Certified bond orders and charges of 1,4-dihydropyrazine in the Pariser–Parr–Pople model

The molecule is C₄H₆N₂, with the SMILES C1=CNC=CN1. Its six heavy atoms, numbered in that order, have one π orbital each, and the six bonds are 1–2–3–4–5–6 and 1–6. The Hamiltonian is H = −t Σ hᵢⱼ + Σ εᵢnᵢ + U Σ nᵢ↑nᵢ↓ + Σ Vᵢⱼ(nᵢ − zᵢ)(nⱼ − zⱼ), where hᵢⱼ = Σσ (c†ᵢσ cⱼσ + h.c.) hops along a bond. Here t = 2.4 eV and U = 11.26 eV. The site energy εᵢ is −10 eV on nitrogens 3 and 6, and 0 elsewhere. The core charge zᵢ is 2 on atoms 3 and 6, and 1 elsewhere. The geometry is idealized as flat, with bonds of 1.4 Å and regular rings. The last sum has each pair of atoms once. At r Å apart, Vᵢⱼ is Ohno's form U/√(1 + (Ur/14.4)²) rounded to 0.01 eV, which at the shortest distances gives 7.59 eV at 1.40 Å, 5.25 eV at 2.425 Å and 4.68 eV at 2.80 Å.

Consider the lowest state of this finite lattice model with eight π electrons and total spin S = Sᶻ = 0, or the equal mixture if there are several. We bound its expectation values of nine local operators X, such as h₁₂, n₃, n₁↑n₁↓ and S₁·S₂. A bond's order is ⟨hᵢⱼ⟩/2.

Bounds are rounded outwards (lower ones down, upper ones up). Ratios and percentages come from the printed numbers.

The Hückel levels are −11.295, −10.868, −2.400, −1.105, 2.400 and 3.268 eV, so eight free electrons close a shell below a gap of 3.505 eV. Atom by atom, the frontier orbitals are (0.47, 0.47, −0.25, 0.47, 0.47, −0.25) at −1.105 eV and (0.50, −0.50, 0, 0.50, −0.50, 0) at 2.400 eV. A numerical eigenvector of spin 0 over 225 determinants shows that the lowest singlet has ⟨H⟩ ≤ −27.9129 eV, against −27.2417 eV for the best determinant found, a correlation energy of 0.6712 eV. So that singlet's ⟨X⟩ lies between the least and greatest values over all moments that obey its ceiling on ⟨H⟩, make ⟨A†B⟩ a positive semidefinite matrix, and have ⟨A†Z⟩ = 0 for Z = Σnᵢ − 8 and the total Sᶻ and S⁺. They are also invariant under spin rotations and the four permutations of the atoms that preserve H. A and B run over 1, cᵢσ, nᵢ, nᵢ↑nᵢ↓, cᵢ↑cᵢ↓ and the spins Sᵢ and the families below, together with adjoints, spin-rotated images and i ↔ j.

level | added | moments | ⟨H⟩ ≥ | room under the ceiling | room/correlation energy | seconds for all X
1 | nᵢ↓cᵢ↑ on the 6 atoms | 56 | −30.3865 | 2.4736 | 369% | 0.7
2 | c†c and cc on all 15 pairs (the D, Q and G conditions); Sᶻᵢcⱼ↑ + S⁻ᵢcⱼ↓ on the 6 bonds | 182 | −27.9475 | 0.0346 | 5.2% | 2.6
3 | nᵢcⱼ↑ on the 6 bonds; c†ⱼ↓cᵢ↑cᵢ↓ on the 6 bonds; Sᶻᵢcₖ↑ + S⁻ᵢcₖ↓ on the 6 pairs i, k two bonds apart; the spin-½ parts of c†cc, one factor per atom, on the 6 connected triples | 647 | −27.9264 | 0.0135 | 2.0% | 27
4 | stationarity conditions, ⟨[H, A†B]⟩ = 0, true of any eigenstate, for A and B of the form cᵢ↑ or nᵢ↓cᵢ↑ | 654 | −27.9261 | 0.0132 | 2.0% | 27

Each end of each interval on ⟨X⟩ has its own verified certificate.

X | free electrons | level 1 | level 2 | level 3 | level 4 | symmetry-averaged trial state
h₁₂ | 1.939 | [0.06, 1.92] | [1.485, 1.675] | [1.5413, 1.6543] | [1.5595, 1.6386] | 1.6095
h₁₆ | 0.340 | [0.32, 1.38] | [0.573, 0.665] | [0.5866, 0.6414] | [0.6009, 0.6310] | 0.6107
h₁₂ − h₁₆ | 1.599 | [−1.28, 1.56] | [0.82, 1.10] | [0.9041, 1.0626] | [0.9303, 1.0354] | 0.9988
n₁ | 1.031 | [1.03, 1.50] | [1.104, 1.148] | [1.1098, 1.1363] | [1.1187, 1.1279] | 1.1210
n₃ | 1.939 | [1.00, 1.94] | [1.704, 1.792] | [1.7275, 1.7804] | [1.7442, 1.7625] | 1.7580
n₁↑n₁↓ | 0.266 | [0.11, 0.57] | [0.220, 0.264] | [0.2290, 0.2561] | [0.2350, 0.2513] | 0.2419
n₃↑n₃↓ | 0.940 | [0.13, 0.94] | [0.714, 0.798] | [0.7367, 0.7865] | [0.7530, 0.7702] | 0.7658
S₁·S₂ | −0.352 | [−0.64, 0.64] | [−0.423, −0.357] | [−0.4120, −0.3725] | [−0.4057, −0.3775] | −0.3944
S₁·S₆ | −0.011 | [−0.52, 0.52] | [−0.043, −0.010] | [−0.0312, −0.0141] | [−0.0306, −0.0146] | −0.0207

Level 1 proves that atom 1 has a negative π charge. Level 2 proves that bond 1–2 has a higher order than 1–6, that the interaction lowers ⟨n₁↑n₁↓⟩ and that the interaction lowers ⟨S₁·S₂⟩. Subtracting level 4's intervals of h₁₂ and h₁₆ would give [0.9285, 1.0377], 1.04 times as wide as bounding the difference itself. Stationarity narrows the intervals by 6% for S₁·S₆ up to 65% for n₃↑n₃↓.

A worse trial state raises the ceiling. At level 3 the interval for h₁₆ then grows like this:

ceiling raised by | room | interval | width/√room
0 | 0.0135 | [0.5866, 0.6414] | 0.47
0.01 | 0.0235 | [0.5781, 0.6514] | 0.48
0.04 | 0.0535 | [0.5603, 0.6740] | 0.49
0.2 | 0.2135 | [0.5045, 0.7570] | 0.55

From the first row to the third, the width goes as the room to the power 0.53, near the ½ expected if the least energy at fixed ⟨X⟩ is quadratic in ⟨X⟩.